Density-matrix conditions for a Möbius ladder with 4 rungs in the Hubbard model

The eight sites have one orbital each, and the 12 bonds are 1–2–…–8, 1–5, 1–8, 2–6, 3–7 and 4–8. The Hamiltonian is H = −Σ tᵢⱼhᵢⱼ + U Σ nᵢ↑nᵢ↓, where hᵢⱼ = Σσ (c†ᵢσ cⱼσ + h.c.) hops along a bond. The hopping tᵢⱼ is 1.5 on 1–2, 1–8, 2–3, 3–4, 4–5, 5–6, 6–7 and 7–8, and 1 on the other bonds, with U = 8.

We bound E₀, the lowest energy of this finite lattice model with four electrons and any spin, by minimizing ⟨H⟩ under conditions that every two-electron density matrix obeys. The dual solutions are verified in interval arithmetic.

Bounds are rounded outwards (lower ones down, upper ones up). Gaps, gains and their percentages come from the printed numbers.

The one-electron levels are −4, −1.121 (twice), −1 (twice), 2 and 3.121 (twice), so four free electrons leave an open shell, with two in the two orbitals at −1.121. The best determinant found, with Sᶻ = 1, gives E₀ ≤ −8.063 and a Lanczos vector of spin 1 over 784 determinants gives E₀ ≤ −8.796, a correlation energy of 0.733.

Averaged over spin rotations and the 16 permutations of the sites that preserve H, the one- and two-electron density matrices have 100 distinct entries, which fix ⟨H⟩ and are tied by ⟨Σnᵢ⟩ = 4 and ⟨c†c(Σnᵢ − 4)⟩ = 0. Condition D asks for ⟨A†A⟩ ≥ 0 for every combination A of products cc, which gives blocks of 36 singlet and 28 triplet pairs. Alone, it lets all 6 electron pairs take the ground state of two electrons with the one-body terms divided by 3. That energy is at least −2.4197 for a singlet and −1.7072 for a triplet, so E₀ ≥ 6×(−2.4197) = −14.5182. This puts 3.66 electrons in one orbital.

Q does the same for c†c†, and G for c†c less a constant, with 64 charge and 64 spin operators. T1 and T2 ask for ⟨A†A + AA†⟩ ≥ 0 with A made of ccc or of c†cc, in which three-electron terms cancel; T2 has 512 spin-½ and 224 spin-3/2 operators. Symmetry splits the blocks further.

conditions | largest block | seconds | E₀ ≥ | gap/correlation energy
DQ | 12 | 0.08 | −9.671 | 119%
DG | 16 | 0.1 | −9.194 | 54%
DQG | 16 | 0.1 | −9.193 | 54%
DQG + T1 | 42 | 0.4 | −9.186 | 53%
DQG + T2 terms within a bond | 20 | 0.2 | −9.193 | 54%
DQG + T2 terms on any two sites | 44 | 0.3 | −9.185 | 53%
DQG + T1 + T2 | 128 | 3.0 | −9.024 | 31%

The optima found violate the missing conditions by these lowest eigenvalues, for A with a unit vector of coefficients over distinct products of spin orbitals.

optimum | Q (singlet, triplet) | G (charge, spin) | T1 (spin ½, 3/2) | T2 (spin ½, 3/2)
D | −0.87, −0.87 | −0.27, −3.7 | −0.91, −0.91 | −3.7, −3.7
DQ | imposed | −0.099, −0.11 | −0.048, −0.035 | −0.16, −0.19
DG | −0.0087, ≥ 0 | imposed | −0.014, ≥ 0 | −0.044, −0.036
DQG | imposed | imposed | −0.012, ≥ 0 | −0.038, −0.037
DQG + T1 | imposed | imposed | imposed | −0.037, −0.039

A most violated T2 operator at the DQG optimum has 2%, 49% and 49% of its weight on one, two and three sites. Of the 0.169 that T1 and T2 gain together, T1 alone brings 4% and T2 within bonds 0%. Taking one block out of DQG lowers its unrounded bound by 3.404 for D's singlets, 0.354 for G's spin block, 0.125 for G's charge block, 0.029 for D's triplets and 0.002 for Q's singlets, and by under 0.001 for Q's triplets. Some of the uncertified optimal moments compare with the symmetry-averaged trial state's as follows.

moment | DQ | DQG | all five | trial state
⟨n₁↑n₁↓⟩ | 0.002 | 0.005 | 0.006 | 0.008
⟨h₁₂⟩ | 0.753 | 0.721 | 0.685 | 0.711
⟨h₁₅⟩ | 0.184 | 0.209 | 0.299 | 0.200
⟨S₁·S₂⟩ | −0.060 | −0.033 | −0.029 | −0.021
⟨S₁·S₅⟩ | 0.003 | −0.014 | −0.027 | 0.003
natural occupation 1 | 1.917 | 1.813 | 1.800 | 1.758
natural occupation 2 | 0.801 | 0.778 | 0.689 | 0.789
natural occupation 3 | 0.801 | 0.778 | 0.689 | 0.789
natural occupation 4 | 0.217 | 0.296 | 0.390 | 0.314

As U varies, the first three rungs give these lower bounds.

U | best determinant | trial spin | E₀ ≤ | DQ | DG | DQG | last gap/correlation energy
−4 | −13.305 | 0 | −14.489 | −27.388 | −14.568 | −14.568 | 6.7%
1 | −9.867 | 1 | −9.900 | −10.000 | −9.927 | −9.925 | 76%
2 | −9.492 | 1 | −9.619 | −9.878 | −9.706 | −9.703 | 66%
4 | −8.832 | 1 | −9.214 | −9.759 | −9.436 | −9.434 | 58%
8 | −8.063 | 1 | −8.796 | −9.671 | −9.194 | −9.193 | 54%
16 | −7.513 | 1 | −8.489 | −9.617 | −9.026 | −9.023 | 55%